Local energies for the three-state quantum Potts model on a square pyramid

The bonds ⟨ij⟩ are 1–2, 1–4, 1–5, 2–3, 2–5, 3–4, 3–5, 4–5. Each site has one of three colours. A bond with equal colours has energy J, and each change of one site's colour has amplitude −h. Enclose the lowest eigenvalue E₀ for
  (a) J = 2 on 1–2, 1–4, 2–3, 3–4 and −1 elsewhere; h = 1 on site 5 and 2 elsewhere
  (b) J = 2; h = 1

Bounds are rounded outwards (lower ones down, upper ones up). Percentages come from the rounded numbers as printed.

(a) No off-diagonal element is positive, so by Perron–Frobenius some ground state is nonnegative and has every symmetry. Up to the site permutations (1 2 3 4) and (1 3), and renaming the colours, the amplitudes (with their weights) are ψ₁ on AAAAA (3), ψ₂ on AAAAB (6), ψ₃ on AAABA (24), ψ₄ on AAABB (24), ψ₅ on AAABC (24), ψ₆ on AABBA (24), ψ₇ on AABBC (12), ψ₈ on AABCA (24), ψ₉ on AABCB (48), ψ₁₀ on ABABA (12), ψ₁₁ on ABABC (6), ψ₁₂ on ABACA (12), ψ₁₃ on ABACB (24). The weight w counts the configurations that share an amplitude. H is symmetric for the squared norm Σ wψ², and ⟨H⟩ = Σ wψ(Hψ)/Σ wψ². On the amplitudes, H acts as
  (Hψ)₁ = 4ψ₁ − 2ψ₂ − 16ψ₃
  (Hψ)₂ = −ψ₁ + 7ψ₂ − 8ψ₄ − 8ψ₅
  (Hψ)₃ = −2ψ₁ − ψ₃ − ψ₄ − ψ₅ − 4ψ₆ − 4ψ₈ − 2ψ₁₀ − 2ψ₁₂
  (Hψ)₄ = −2ψ₂ − ψ₃ + 3ψ₄ − 3ψ₅ − 4ψ₆ − 4ψ₉ − 2ψ₁₀ − 2ψ₁₃
  (Hψ)₅ = −2ψ₂ − ψ₃ − 3ψ₄ + 4ψ₅ − 4ψ₇ − 4ψ₉ − 2ψ₁₁ − 2ψ₁₃
  (Hψ)₆ = −4ψ₃ − 4ψ₄ + ψ₆ − ψ₇ − 4ψ₈ − 4ψ₉
  (Hψ)₇ = −8ψ₅ − 2ψ₆ + 4ψ₇ − 8ψ₉
  (Hψ)₈ = −4ψ₃ − 4ψ₆ − 6ψ₉ − 4ψ₁₃
  (Hψ)₉ = −2ψ₄ − 2ψ₅ − 2ψ₆ − 2ψ₇ − 3ψ₈ − 2ψ₉ − 2ψ₁₂ − 2ψ₁₃
  (Hψ)₁₀ = −4ψ₃ − 4ψ₄ − 3ψ₁₀ − ψ₁₁ − 4ψ₁₂ − 4ψ₁₃
  (Hψ)₁₁ = −8ψ₅ − 2ψ₁₀ − 8ψ₁₃
  (Hψ)₁₂ = −4ψ₃ − 8ψ₉ − 4ψ₁₀ − 2ψ₁₂ − 2ψ₁₃
  (Hψ)₁₃ = −2ψ₄ − 2ψ₅ − 4ψ₈ − 4ψ₉ − 2ψ₁₀ − 2ψ₁₁ − ψ₁₂ − 2ψ₁₃
The row sums are −14, −10, −17, −15, −14, −16, −14, −18, −17, −20, −18, −20, −19, so E₀ ≥ −20 (Gershgorin).

For any positive ψ, the lowest level is a weighted average of the entry-by-entry ratios Hψ/ψ, as the overlap of ψ with that nonnegative ground state shows. So the least ratio is a lower bound (Barta), while ⟨H⟩ is an upper bound. ψ = (4, 3, 5, 5, 4, 5, 4, 6, 5, 6, 5, 6, 6) gives Hψ = (−70, −55, −90, −72, −68, −83, −66, −94, −88, −111, −92, −108, −102), with ratios of about −17.5, −18.33, −18, −14.4, −17, −16.6, −16.5, −15.67, −17.6, −18.5, −18.4, −18, −17. The least gives E₀ ≥ −37/2 = −18.5, and ⟨H⟩ = (−840 − 990 − 10800 − 8640 − 6528 − 9960 − 3168 − 13536 − 21120 − 7992 − 2760 − 7776 − 14688)/(48 + 54 + 600 + 600 + 384 + 600 + 192 + 864 + 1200 + 432 + 150 + 432 + 864) ≤ −16.9467.

ψ = (13, 9, 16, 13, 12, 14, 12, 17, 15, 20, 17, 20, 18) gives Hψ = (−222, −150, −271, −223, −203, −242, −196, −282, −259, −345, −280, −340, −308), with ratios of about −17.08, −16.67, −16.94, −17.15, −16.92, −17.29, −16.33, −16.59, −17.27, −17.25, −16.47, −17, −17.11. The least gives E₀ ≥ −121/7 ≥ −17.2858, and ⟨H⟩ = (−8658 − 8100 − 104064 − 69576 − 58464 − 81312 − 28224 − 115056 − 186480 − 82800 − 28560 − 81600 − 133056)/(507 + 486 + 6144 + 4056 + 3456 + 4704 + 1728 + 6936 + 10800 + 4800 + 1734 + 4800 + 7776) ≤ −17.0205.

Hence −17.2858 ≤ E₀ ≤ −17.0205, a gap of 1.8% of the trial energy's depth below the best unsymmetrized configuration (at −2). Numerically (uncertified) E₀ ≈ −17.0242, so the lower bound has 99% of the slack.

(b) Now
  (Hψ)₁ = 16ψ₁ − 2ψ₂ − 8ψ₃
  (Hψ)₂ = −ψ₁ + 7ψ₂ − 4ψ₄ − 4ψ₅
  (Hψ)₃ = −ψ₁ + 9ψ₃ − ψ₄ − ψ₅ − 2ψ₆ − 2ψ₈ − ψ₁₀ − ψ₁₂
  (Hψ)₄ = −ψ₂ − ψ₃ + 6ψ₄ − 2ψ₅ − 2ψ₆ − 2ψ₉ − ψ₁₀ − ψ₁₃
  (Hψ)₅ = −ψ₂ − ψ₃ − 2ψ₄ + 4ψ₅ − 2ψ₇ − 2ψ₉ − ψ₁₁ − ψ₁₃
  (Hψ)₆ = −2ψ₃ − 2ψ₄ + 7ψ₆ − ψ₇ − 2ψ₈ − 2ψ₉
  (Hψ)₇ = −4ψ₅ − 2ψ₆ + 4ψ₇ − 4ψ₉
  (Hψ)₈ = −2ψ₃ − 2ψ₆ + 6ψ₈ − 4ψ₉ − 2ψ₁₃
  (Hψ)₉ = −ψ₄ − ψ₅ − ψ₆ − ψ₇ − 2ψ₈ + 2ψ₉ − ψ₁₂ − ψ₁₃
  (Hψ)₁₀ = −2ψ₃ − 2ψ₄ + 3ψ₁₀ − ψ₁₁ − 2ψ₁₂ − 2ψ₁₃
  (Hψ)₁₁ = −4ψ₅ − 2ψ₁₀ − 4ψ₁₃
  (Hψ)₁₂ = −2ψ₃ − 4ψ₉ − 2ψ₁₀ + 4ψ₁₂ − 2ψ₁₃
  (Hψ)₁₃ = −ψ₄ − ψ₅ − 2ψ₈ − 2ψ₉ − ψ₁₀ − ψ₁₁ − ψ₁₂ + ψ₁₃
The row sums are 6, −2, 0, −4, −6, −2, −6, −4, −6, −6, −10, −6, −8, so E₀ ≥ −10.

ψ = (1, 2, 2, 3, 3, 2, 3, 3, 3, 4, 6, 3, 4) gives Hψ = (−4, −11, −6, −10, −20, −11, −16, −10, −18, −18, −36, −20, −27), with ratios of about −4, −5.5, −3, −3.33, −6.67, −5.5, −5.33, −3.33, −6, −4.5, −6, −6.67, −6.75. The least gives E₀ ≥ −27/4 = −6.75, and ⟨H⟩ = (−12 − 132 − 288 − 720 − 1440 − 528 − 576 − 720 − 2592 − 864 − 1296 − 720 − 2592)/(3 + 24 + 96 + 216 + 216 + 96 + 108 + 216 + 432 + 192 + 216 + 108 + 384) = −4160/769 ≤ −5.4096.

ψ = (2, 4, 4, 5, 7, 4, 6, 5, 6, 7, 13, 7, 9) gives Hψ = (−8, −22, −10, −28, −36, −18, −36, −28, −36, −42, −78, −36, −52), with ratios of about −4, −5.5, −2.5, −5.6, −5.14, −4.5, −6, −5.6, −6, −6, −6, −5.14, −5.78. The least gives E₀ ≥ −6, and ⟨H⟩ = (−48 − 528 − 960 − 3360 − 6048 − 1728 − 2592 − 3360 − 10368 − 3528 − 6084 − 3024 − 11232)/(12 + 96 + 384 + 600 + 1176 + 384 + 432 + 600 + 1728 + 588 + 1014 + 588 + 1944) = −8810/1591 ≤ −5.5373.

Hence −6 ≤ E₀ ≤ −5.5373, a gap of 8.4% of the trial energy's depth below the best unsymmetrized configuration (at 0). Numerically E₀ ≈ −5.5870, so the lower bound has 89% of the slack.